Checking a proposed bound for the Majorana–Hubbard model on a graph of six sites and ten bonds

The γᵢ are Hermitian, with γᵢγⱼ + γⱼγᵢ = 2δᵢⱼ, and act on 8 states, of both fermion parities. A string is a Hermitian product such as iγ₁γ₂, and squares to 1. A bound on the lowest eigenvalue E₀ is claimed by adding the numbered lines. Is the proof sound, and is the claim true?
  (a) H = −2iγ₁γ₂ − 2iγ₁γ₃ + 3iγ₁γ₄ + 3iγ₂γ₄ − 2iγ₂γ₅ − 2iγ₃γ₄ − 2iγ₃γ₅ − 2iγ₃γ₆ − 2iγ₄γ₅ − 2iγ₅γ₆ − 2γ₁γ₂γ₃γ₅
    (1) −2iγ₁γ₂ − 2iγ₃γ₅ − 2γ₁γ₂γ₃γ₅ ≥ −2, as the strings commute, and their product keeps the three terms from all being negative
    (2) −2iγ₁γ₃ − 2iγ₃γ₆ ≥ −2, as when one string is ±1 the rest have mean 0
    (3) 3iγ₁γ₄ + 3iγ₂γ₄ − 2iγ₃γ₄ − 2iγ₄γ₅ ≥ −√26, as these anticommute
    (4) −2iγ₂γ₅ − 2iγ₅γ₆ ≥ −2, as when one string is ±1 the rest have mean 0
    Claim: E₀ ≥ −6 − √26
  (b) H = 3iγ₁γ₂ + 3iγ₁γ₃ + 2iγ₁γ₄ + iγ₂γ₄ + 3iγ₂γ₅ + 3iγ₃γ₄ + iγ₃γ₅ + iγ₃γ₆ + iγ₄γ₅ + 3iγ₅γ₆ + γ₁γ₂γ₃γ₅
    (1) 3iγ₁γ₃ + 3iγ₂γ₅ + γ₁γ₂γ₃γ₅ ≥ −5, as one term is frustrated
    (2) 3iγ₁γ₂ ≥ −3
    (3) 2iγ₁γ₄ + iγ₂γ₄ + iγ₄γ₅ ≥ −√6, as these anticommute
    (4) 3iγ₃γ₄ + iγ₃γ₅ + iγ₃γ₆ + 3iγ₅γ₆ ≥ −2√5, as these anticommute
    Claim: E₀ ≥ −8 − 2√5 − √6

Proved bounds are rounded outwards (lower ones down, upper ones up). Percentages come from the rounded numbers as printed.

(a) Line by line:
(1) (−iγ₁γ₂)(−iγ₃γ₅) = −γ₁γ₂γ₃γ₅, so when the first two terms are negative the third is positive. The cheapest term to give up leaves −2.
(2) (−2iγ₁γ₃ − 2iγ₃γ₆)² = 8, so the minimum is −2√2, not −2. It is reached where no one string is ±1.
(3) (3iγ₁γ₄ + 3iγ₂γ₄ − 2iγ₃γ₄ − 2iγ₄γ₅)² = 26, so the minimum is −√26.
(4) (−2iγ₂γ₅ − 2iγ₅γ₆)² = 8, so the minimum is −2√2, not −2. It is reached where no one string is ±1.
The left sides add up to H. With lines (2) and (4) corrected, the argument proves only E₀ ≥ −2 − 2√2 − √26 − 2√2 = −2 − 4√2 − √26 ≥ −12.7559, against the claimed −6 − √26 ≈ −11.0990.

For an upper bound, start from the state with iγ₁γ₃ = iγ₅γ₆ = 1, iγ₂γ₄ = −1. With c = cos θ and s = sin θ, U = exp(iθG/2) has U†PU = cP + i·sPG if P anticommutes with G. Apply U in turn for
  G = iγ₂γ₃, c₁ = 4/5, s₁ = −3/5
  G = iγ₂γ₆, c₂ = 4/5, s₂ = 3/5
  G = iγ₄γ₆, c₃ = 4/5, s₃ = 3/5
  G = iγ₃γ₄, c₄ = 15/17, s₄ = −8/17
Only products of the fixed strings have nonzero means in the starting state, so ⟨iγ₁γ₂⟩ = −s₁c₂ = 12/25, ⟨iγ₁γ₃⟩ = c₁c₄ − s₁s₂s₃s₄ = 1284/2125, ⟨iγ₁γ₄⟩ = s₁s₂s₃c₄ + c₁s₄ = −241/425, ⟨iγ₂γ₄⟩ = −c₁c₂c₃c₄ = −192/425, ⟨iγ₂γ₅⟩ = s₂ = 3/5, ⟨iγ₃γ₄⟩ = −s₁c₃ = 12/25, ⟨iγ₃γ₅⟩ = −c₂s₃s₄ = 96/425, ⟨iγ₃γ₆⟩ = −s₁s₃c₄ − c₁s₂s₄ = 231/425, ⟨iγ₄γ₅⟩ = c₂s₃c₄ = 36/85, ⟨iγ₅γ₆⟩ = c₂c₃ = 16/25, ⟨γ₁γ₂γ₃γ₅⟩ = c₁s₂c₄ − s₁s₃s₄ = 108/425. This gives ⟨H⟩ = −2·(12/25) − 2·(1284/2125) + 3·(−241/425) + 3·(−192/425) − 2·(3/5) − 2·(12/25) − 2·(96/425) − 2·(231/425) − 2·(36/85) − 2·(16/25) − 2·(108/425) ≤ −11.5590. That is below the claimed bound, so the claim is false.

Hence −12.7559 ≤ E₀ ≤ −11.5590, a gap of 10% of the trial energy's depth below the spectrum's mean (at 0). Numerically (uncertified) E₀ ≈ −11.6846, so the lower bound has 90% of the slack.

(b) Line by line:
(1) (iγ₁γ₃)(iγ₂γ₅) = γ₁γ₂γ₃γ₅, so when the first two terms are negative the third is positive. The cheapest term to give up leaves −5.
(2) (3iγ₁γ₂)² = 9, so the minimum is −3.
(3) (2iγ₁γ₄ + iγ₂γ₄ + iγ₄γ₅)² = 6, so the minimum is −√6.
(4) iγ₃γ₄ and iγ₅γ₆ commute, and leave the cross term 2(3iγ₃γ₄)(3iγ₅γ₆) = −18γ₃γ₄γ₅γ₆. The square is 20 − 18γ₃γ₄γ₅γ₆, so the minimum is −√38, not −2√5.
The left sides add up to H. With line (4) corrected, the argument proves only E₀ ≥ −5 − 3 − √6 − √38 = −8 − √6 − √38 ≥ −16.6140, against the claimed −8 − 2√5 − √6 ≈ −14.9216.

For an upper bound, start from the state with iγ₁γ₂ = iγ₃γ₄ = iγ₅γ₆ = −1. Apply U in turn for
  G = iγ₂γ₆, c₁ = 15/17, s₁ = 8/17
  G = iγ₂γ₄, c₂ = 24/25, s₂ = 7/25
  G = iγ₂γ₃, c₃ = 24/25, s₃ = 7/25
Then ⟨iγ₁γ₂⟩ = −c₁c₂c₃ = −1728/2125, ⟨iγ₁γ₃⟩ = −c₁c₂s₃ = −504/2125, ⟨iγ₁γ₄⟩ = −c₁s₂ = −21/85, ⟨iγ₂γ₄⟩ = c₂s₃ = 168/625, ⟨iγ₂γ₅⟩ = −s₁c₂c₃ = −4608/10625, ⟨iγ₃γ₄⟩ = −c₂c₃ = −576/625, ⟨iγ₃γ₅⟩ = −s₁c₂s₃ = −1344/10625, ⟨iγ₃γ₆⟩ = ⟨γ₁γ₂γ₃γ₅⟩ = 0, ⟨iγ₄γ₅⟩ = −s₁s₂ = −56/425, ⟨iγ₅γ₆⟩ = −c₁ = −15/17. This gives ⟨H⟩ = 3·(−1728/2125) + 3·(−504/2125) + 2·(−21/85) + 168/625 + 3·(−4608/10625) + 3·(−576/625) − 1344/10625 − 56/425 + 3·(−15/17) ≤ −10.3475. That does not contradict the claim.

On any set of mutually anticommuting strings P, Σ⟨P⟩² ≤ 1, because the operator Σ⟨P⟩P has the mean Σ⟨P⟩² and squares to that same number. These inequalities can be added with weights. The weighted sets
  3 × {iγ₁γ₂, iγ₁γ₃, iγ₁γ₄}
  1 × {iγ₁γ₂, iγ₂γ₄, iγ₂γ₅}
  2 × {iγ₁γ₄, iγ₂γ₄, iγ₃γ₄, iγ₄γ₅, γ₁γ₂γ₃γ₅}
  2 × {iγ₁γ₃, iγ₃γ₄, iγ₃γ₅, iγ₃γ₆}
  4 × {iγ₂γ₅, iγ₃γ₅, iγ₄γ₅, iγ₅γ₆}
add up to 4⟨iγ₁γ₂⟩² + 5⟨iγ₁γ₃⟩² + 5⟨iγ₁γ₄⟩² + 3⟨iγ₂γ₄⟩² + 5⟨iγ₂γ₅⟩² + 4⟨iγ₃γ₄⟩² + 6⟨iγ₃γ₅⟩² + 2⟨iγ₃γ₆⟩² + 6⟨iγ₄γ₅⟩² + 4⟨iγ₅γ₆⟩² + 2⟨γ₁γ₂γ₃γ₅⟩² ≤ 12. By Cauchy–Schwarz, with each squared coupling divided by its coefficient in that sum,
  ⟨H⟩² ≤ 12·(9/4 + 9/5 + 4/5 + 1/3 + 9/5 + 9/4 + 1/6 + 1/2 + 1/6 + 9/4 + 1/2) = 769/5,
so E₀ ≥ −12.4017. The claim is true, though its proof was not sound.

Hence −12.4017 ≤ E₀ ≤ −10.3475, a gap of 20% of the trial energy's depth below the spectrum's mean (at 0). Numerically E₀ ≈ −10.4144, so the lower bound has 97% of the slack.